Energy bounds for the spin-½ XX–Ising chain with random bonds

An infinite chain has spins Sₙ of length ½ (ħ = 1). A bond of type A adds 0.5 (SˣₙSˣₙ₊₁ + SʸₙSʸₙ₊₁) to H, and one of type B adds SᶻₙSᶻₙ₊₁. Each bond is independently A with probability 2/3. Bound the ground-state energy per site, e.

Bounds are rounded outwards (lower ones down, upper ones up). Gaps and percentages come from the printed numbers.

Share each term equally among the windows of three spins that hold it. H is the sum of the windows' operators, so e is at least the mean of their lowest levels.

bonds | frequency | operator | lowest level
AA | 4/9 | 0.25 (Sˣ₁Sˣ₂ + Sʸ₁Sʸ₂) + 0.25 (Sˣ₂Sˣ₃ + Sʸ₂Sʸ₃) | −√2/8 ≈ −0.1768
AB | 2/9 | 0.25 (Sˣ₁Sˣ₂ + Sʸ₁Sʸ₂) + 0.5 Sᶻ₂Sᶻ₃ | −√2/8 ≈ −0.1768
BA | 2/9 | 0.5 Sᶻ₁Sᶻ₂ + 0.25 (Sˣ₂Sˣ₃ + Sʸ₂Sʸ₃) | −√2/8 ≈ −0.1768
BB | 1/9 | 0.5 Sᶻ₁Sᶻ₂ + 0.5 Sᶻ₂Sᶻ₃ | −0.25

So e ≥ −0.1850.

On four spins equal shares give −0.1893. Shares may depend on the word, if they still add up along the chain. These optimized and rounded ones do better:

bonds | frequency | operator | lowest level
AAA | 8/27 | 0.1 (Sˣ₁Sˣ₂ + Sʸ₁Sʸ₂) + 0.3 (Sˣ₂Sˣ₃ + Sʸ₂Sʸ₃) + 0.1 (Sˣ₃Sˣ₄ + Sʸ₃Sʸ₄) | −√13/20 ≈ −0.1803
AAB | 4/27 | 0.1 (Sˣ₁Sˣ₂ + Sʸ₁Sʸ₂) + 0.3 (Sˣ₂Sˣ₃ + Sʸ₂Sʸ₃) + 0.35 Sᶻ₃Sᶻ₄ | −0.1920
ABA | 4/27 | 0.1 (Sˣ₁Sˣ₂ + Sʸ₁Sʸ₂) + 0.3 Sᶻ₂Sᶻ₃ + 0.1 (Sˣ₃Sˣ₄ + Sʸ₃Sʸ₄) | −0.125
ABB | 2/27 | 0.1 (Sˣ₁Sˣ₂ + Sʸ₁Sʸ₂) + 0.65 Sᶻ₂Sᶻ₃ | −√185/80 ≈ −0.1700
BAA | 4/27 | 0.35 Sᶻ₁Sᶻ₂ + 0.3 (Sˣ₂Sˣ₃ + Sʸ₂Sʸ₃) + 0.1 (Sˣ₃Sˣ₄ + Sʸ₃Sʸ₄) | −0.1920
BAB | 2/27 | 0.35 Sᶻ₁Sᶻ₂ + 0.3 (Sˣ₂Sˣ₃ + Sʸ₂Sʸ₃) + 0.35 Sᶻ₃Sᶻ₄ | −√85/40 ≈ −0.2305
BBA | 2/27 | 0.65 Sᶻ₂Sᶻ₃ + 0.1 (Sˣ₃Sˣ₄ + Sʸ₃Sʸ₄) | −√185/80 ≈ −0.1700
BBB | 1/27 | Sᶻ₂Sᶻ₃ | −0.25

So e ≥ −0.1804.

From above, cut the chain into blocks in symmetrized ground states, so that cut bonds average to zero. For example, open blocks have ground energies −0.250 for A, −0.250 for B, −0.559 for AAA, −0.543 for AAB, −0.559 for ABA, −0.604 for ABB, −0.559 for BAB and −0.750 for BBB. Cuts chosen from left to right, each after seeing the bonds of the longest allowed block and the next bond, give e ≤ −0.12499 for blocks of up to 2 spins, −0.144 for 4, −0.151 for 6, −0.154 for 8 and −0.157 for 10.

In the optimized lower bounds below, each window may pass to the next any operator on their common spins, which can beat the shares printed above. A gap is the distance to −0.157, as a fraction of |e| ≈ 0.157.

spins | words | equal shares | gap | optimized | gap | time
3 | 4 | −0.1850 | 18% | −0.1850 | 18% | 0.08 s
4 | 8 | −0.1893 | 21% | −0.179 | 14% | 0.4 s
5 | 16 | −0.178 | 13% | −0.171 | 8.9% | 2 s
6 | 32 | −0.179 | 14% | −0.170 | 8.3% | 15 s

Hence −0.170 ≤ e ≤ −0.157. The lower bound comes from the optimized windows of six spins in this table, by a separate certificate that is not printed. As an uncertified estimate, a matrix-product state on a typical sample of 1500 bonds has −0.165 per site, which suggests that roughly 62% of this gap is the upper bound's.